A two-dimensional exciton moving across a magnetic field

An electron and a hole with mass ratio m_h/m_e = 3 have pseudomomentum K = 8 across a field B = 4, which puts their guiding centres K/B = 2 apart. In units with reduced mass and Coulomb coupling 1, their relative motion has H = ½(p + A)² + 1.5(x − 2)² + 1.5y² − 1/r, with A = (−y, x). Enclose E, the lowest level, in the 2D continuum.

Bounds, including intermediate ones, are rounded outwards (lower ones down, upper ones up). Gaps and percentages come from the printed numbers.

Expanded, H = H₀ − 1/r with H₀ = ½p² + 2r² − 6x + L_z + 6. Its normal modes have Ω⁴ − 10Ω² + 9 = 0, or Ω = 1 and 3. So its spectrum starts at E₀ = 2.

By the diamagnetic inequality, 0.435(p + A)² − 1/r ≥ −2/0.87. The rest of H is at least 0.6378, so E ≥ −1.6611. Giving 0.205p² to the attraction puts its level n = 1/2 at −2/0.41. Then H₀ − 0.205p² has Ω⁴ − 6.72Ω² + 1.8496 = 0, or Ω = 0.536229 and 2.53623; and a classical minimum of −123/68, so it's at least −0.2726. Together, E ≥ −5.1507. From above, the trial function e^(−λr) with n, m = 1/2, 0 has ⟨H⟩ = 0.5λ² − 2λ + 6 + 3/λ², and λ = 2.4 gives E ≤ 4.6009.

To prove E ≥ ε, show that H − ε has no negative eigenvalue. For a share t of the kinetic energy, write H − ε = [t(p² + λ²)/2 − 1/r] + W. The bracket is diagonal in the Sturmians, which are Coulomb functions with the common exponent λ and ⟨1/r⟩ = 1. Its entries are tλn − 1, with n = radial nodes + |m| + ½, so only the first few are negative. If W ≥ 0, then W ≥ WP(PWP)⁻¹PW for any projector P (Aronszajn), and with P on a few Sturmians that leaves a finite matrix. For one function φ, with w = ⟨s, Wφ⟩ on each Sturmian s, the determinant changes sign, so that one negative eigenvalue is lifted, if ⟨φ, Wφ⟩ + Σw²/(tλn − 1) < 0. Sturmians left out of a table have w = 0.

Take t = 0.21, λ = 3.5 and ε = −0.1. Then H₀ − 0.105p² has Ω⁴ − 8.32Ω² + 4.6656 = 0, or Ω = 0.777639 and 2.77764; and a classical minimum of −7/12, so it's at least 1.1943. That is at least ε + tλ²/2 = 1.18625, so W ≥ 0. For the single Sturmian φ with n, m = 1/2, 0, which L_z annihilates,
  Wφ = [1.3825/r − 0.025 + 2r² − 6x]φ.
The table has each operator's element between s and φ at λ = 1. By scaling, w is their sum with the weights −0.025/3.5 ≈ −0.0071429, 2/3.5³ ≈ 0.046647 and −6/3.5² ≈ −0.48980, plus 1.3825 for s = φ.
s (n, m) | overlap | r² | x | w | tλn − 1 | w²/(tλn − 1)
1/2, 0 | 1/2 | 3/4 | 0 | 1.414 | −0.6325 | −3.161
3/2, 0 | −1/2 | −9/4 | 0 | −0.1014 | 0.1025 | 0.1003
3/2, 1 | 0 | 0 | 3√2/8 | −0.2598 | 0.1025 | 0.6585
3/2, −1 | 0 | 0 | 3√2/8 | −0.2598 | 0.1025 | 0.6585
5/2, 0 | 0 | 9/4 | 0 | 0.1050 | 0.8375 | 0.013
5/2, 1 | 0 | 0 | −√6/8 | 0.1500 | 0.8375 | 0.02687
5/2, −1 | 0 | 0 | −√6/8 | 0.1500 | 0.8375 | 0.02687
7/2, 0 | 0 | −3/4 | 0 | −0.03499 | 1.5725 | 7.8e-4
The last column and ⟨φ, Wφ⟩ = 1.414 add up to −0.26 < 0. That lifts the bracket's only negative entry, so E ≥ −0.1.

Now P takes all Sturmians with n ≤ N. The upper bound is Rayleigh–Ritz's in the same shells, with its own λ, and both are checked in interval arithmetic.
N | functions | λ | t | lower | upper | gap/binding | seconds, given λ
1/2 | 1 | 3.5 | 0.21 | −0.1 | 4.7 | 8.9 | 0.01
3/2 | 4 | 3 | 0.15 | 0.79 | 3.5 | 5.0 | 0.01
5/2 | 9 | 3 | 0.111 | 1.12 | 2.9 | 3.3 | 0.02
9/2 | 25 | 4 | 0.058 | 1.35 | 2.12 | 1.4 | 0.02
13/2 | 49 | 4 | 0.052 | 1.419 | 1.75 | 0.61 | 0.02
19/2 | 100 | 5 | 0.035 | 1.4537 | 1.510 | 0.10 | 0.04
27/2 | 196 | 5 | 0.0346 | 1.46004 | 1.4626 | 0.0047 | 0.2
39/2 | 400 | 8 | 0.01539 | 1.460645 | 1.4607052 | 1.1e-4 | 1
51/2 | 676 | 8 | 0.015 | 1.46070204 | 1.46070220 | 3.0e-7 | 1
The binding energy obeys 0.53929780 ≤ E₀ − E ≤ 0.53929796, and relative gaps use its lower end. The earlier lower bounds fall short of the best upper one by 579% (diamagnetic inequality), 1230% (shared kinetic energy) and 289% (one-function projection).

Perturbation theory from −2 adds 6.75 at first order, and −159/256 (|m| = 0) and −189/64 (|m| = 1) at second order. Its total, 1.176, is below the best lower bound by 53% of the binding energy.

Keeping only the lowest angular momenta, at N = 27/2 and the same λ, with t searched afresh:
max abs(m) | its weight in ψ at N = 51/2 (uncertified) | lower | upper
0 | 0.0518 | −0.3 | 4.6
1 | 0.1204 | 0.70 | 3.4
2 | 0.1631 | 1.07 | 2.8
3 | 0.1847 | 1.26 | 2.30
4 | 0.1699 | 1.371 | 2.01

The best Ritz function's moments (uncertified), with the first trial's in brackets, are ⟨1/r⟩ ≈ 0.571 (4.80), ⟨x²⟩ ≈ 3.81 (0.130), ⟨y²⟩ ≈ 0.240 (0.130), ⟨x⟩ ≈ 1.88 (0) and ⟨L_z⟩ ≈ −3.54 (0).

Varying m_h/m_e, which leaves E₀ the same:
m_h/m_e | binding at least | at most
1.25 | 0.53308 | 0.53310
2 | 0.53509 | 0.53513
3 | 0.53929 | 0.53930
5 | 0.55338 | 0.55343

The lowest level of H + gx is concave in g, and its slope is the mean ⟨x⟩. So the chords between lower bounds at ±g and E ≤ 1.46070220 enclose that mean.
g | lower at g | lower at −g | mean ≥ | ≤
2 | 3.92748175 | −3.05356367 | 1.2 | 2.3
0.2 | 1.82822944 | 1.07644799 | 1.837 | 1.922
0.02 | 1.49822540 | 1.42301181 | 1.8761 | 1.8846
The exciton's velocity is dE/dK = 0.75·(2 − ⟨x⟩), so 0.0865 ≤ dE/dK ≤ 0.0930, against 1.5 without the field.